Sturmian bounds for H₈⁷⁺ as a piece of the triangular lattice

Nuclei 1–8, each of charge 1, are fixed in the xy plane at (0,1), (2,1), (3,0), (3,2), (4,1), (4,3), (5,2) and (7,2), with x in units of 0.4 and y in units of 0.4√3. An electron in ℝ³, at distances r₁, …, r₈ from them, has H = −½Δ − 1/r₁ − … − 1/r₈ in atomic units. We enclose its ground energy E.

Bounds are rounded outwards (lower ones down, upper ones up), and the ratios Mv/v up for E's lower bound and down for its upper one. Gaps and percentages of −E come from the printed bounds.

The point group C₂h makes the sites within {1,8}, {2,7}, {3,6} and {4,5} equivalent. The table gives the distances Rᵢⱼ, the potential of the other charges Zⱼ, and ⟨H⟩ (rounded up) in each nucleus's own 1s orbital. Distances, overlaps and matrices are shown rounded, but used unrounded.
site | to 1 | to 2 | to 3 | to 4 | to 5 | to 6 | to 7 | to 8 | Σ Zⱼ/Rᵢⱼ | 1s energy
1 | 0 | 0.8 | 1.39 | 1.39 | 1.6 | 2.12 | 2.12 | 2.88 | 4.61 | −4.32
2 | 0.8 | 0 | 0.8 | 0.8 | 0.8 | 1.6 | 1.39 | 2.12 | 6.82 | −5.30
3 | 1.39 | 0.8 | 0 | 1.39 | 0.8 | 2.12 | 1.6 | 2.12 | 5.51 | −4.78
4 | 1.39 | 0.8 | 1.39 | 0 | 0.8 | 0.8 | 0.8 | 1.6 | 7.07 | −5.46
Site 4 gives E ≤ −5.46, and merging all 8 units of charge gives E ≥ −32.

In the inner product of −½Δ + k²/2, k/rᵢ = Σₙ Pᵢₙ/n, where Pᵢₙ projects on the n² Sturmians of shell n about site i (hydrogen orbitals, all with exponent k). So H ≥ −k²/2 exactly when K = Σ ZᵢPᵢₙ/n is at most k (Birman–Schwinger). Past shell N, replacing 1/n by 1/(N+1) raises K and gives a lower bound on E, while replacing it by 0 gives an upper bound. As Σₙ Pᵢₙ = 1, either leaves a finite matrix.

For N = 1, K ≤ 4 + ½Σ ZᵢPᵢ₁, and that sum's nonzero eigenvalues are those of Mᵢⱼ = S(Rᵢⱼ)Zⱼ, with the overlap S(R) = (1+kR)e^(−kR). For a positive v, the top one lies between the least and greatest (Mv)ᵢ/vᵢ (Collatz–Wielandt). At k = 4.8, S(0.8) = 0.104, S(1.39) = 0.0099, S(1.6) = 0.0040 and the rest are under 0.0005. Here are M, with its columns summed over equivalent sites, and a v:
M | 1,8 | 2,7 | 3,6 | 4,5 | v | Mv/v
1 | 1.000 | 0.104 | 0.010 | 0.014 | 1 | 1.129
2 | 0.104 | 1.010 | 0.108 | 0.208 | 1 | 1.431
3 | 0.010 | 0.108 | 1.000 | 0.114 | 1 | 1.233
4 | 0.014 | 0.208 | 0.114 | 1.104 | 1 | 1.440
So K ≤ 4 + 1.440/2 ≤ 4.8, and E ≥ −11.52.
For the upper bound, K ≥ Σ ZᵢPᵢ₁. At k = 2.5, S(0.8) = 0.406, S(1.39) = 0.140, S(1.6) = 0.092, S(2.12) = 0.032 and S(2.88) = 0.0061. Here are M, with its columns summed over equivalent sites, and a v:
M | 1,8 | 2,7 | 3,6 | 4,5 | v | Mv/v
1 | 1.006 | 0.438 | 0.171 | 0.231 | 2 | 2.601
2 | 0.438 | 1.140 | 0.498 | 0.812 | 4 | 2.543
3 | 0.171 | 0.498 | 1.032 | 0.546 | 3 | 2.537
4 | 0.231 | 0.812 | 0.546 | 1.406 | 4 | 2.742
So K reaches 2.537 ≥ 2.5, and E ≤ −3.125.

More shells, with k tuned, give these bounds in interval arithmetic. Only functions invariant under C₂h are needed, as the ground state is positive.
N | functions | tail 8/(N+1) | lower | upper | gap/(−E) | time
1 | 4 | 4 | −11.1 | −3.2 | 109% | 30 ms
2 | 16 | 8/3 | −7.98 | −5.16 | 39% | 20 ms
3 | 40 | 2 | −7.44 | −6.38 | 15% | 30 ms
4 | 80 | 8/5 | −7.32 | −6.97 | 4.8% | 30 ms
6 | 224 | 8/7 | −7.280 | −7.233 | 0.65% | 80 ms
8 | 480 | 8/9 | −7.274 | −7.258 | 0.22% | 0.3 s
12 | 1456 | 8/13 | −7.2698 | −7.2651 | 0.065% | 2.7 s
13 | 1820 | 4/7 | −7.2695 | −7.2657 | 0.052% | 5.6 s
From N = 8 to 13 the gap falls like N^−3.0. The upper bound passes site 4's −5.46 by N = 3. An uncertified Ritz calculation in 380 Gaussians gives −7.2679.

A cut only misprices the weight beyond it. Here, uncertified, are the N = 13 trial state's weights ⟨Pᵢₙ⟩ in percent, the Gaussians' ⟨1/rᵢ⟩ = −∂E/∂Zᵢ, and the same derivative of the N = 2 lower bound.
site | n=1 | 2 | 3 | 4 | 5 | 6 | n>6 | ⟨1/rᵢ⟩ | at N=2
1 | 2.1 | 11.1 | 27.9 | 32.2 | 17.2 | 5.4 | 4.1 | 0.720 | 1.05
2 | 25.0 | 38.2 | 26.2 | 7.8 | 1.6 | 0.5 | 0.7 | 1.34 | 1.61
3 | 8.5 | 26.6 | 35.7 | 20.0 | 5.9 | 1.6 | 1.7 | 0.974 | 1.26
4 | 37.5 | 43.6 | 16.3 | 1.5 | 0.5 | 0.2 | 0.4 | 1.58 | 1.83
So ⟨−½Δ⟩ ≈ −7.268 + 2×0.720 + 2×1.34 + 2×0.974 + 2×1.58 ≈ 2.0. Cutting only some sites from 8 shells to 2 drops the lower bound from −7.274 to −7.629 for {1,8} (4.9% of −E), −7.435 for {3,6} (2.2%), −7.334 for {2,7} (0.83%) and −7.292 for {4,5} (0.25%).

Changing the charge of {3,6}, at N = 8:
charge | E
0.25 | [−5.849, −5.836]
0.5 | [−6.316, −6.302]
0.75 | [−6.791, −6.776]
1 | [−7.274, −7.258]
1.25 | [−7.767, −7.748]
1.5 | [−8.272, −8.250]
E is concave in it, with slope −2⟨1/r₃⟩. So the chords from 1 to 0.5 and 1.5 prove 0.94 ≤ ⟨1/r₃⟩ ≤ 1.02.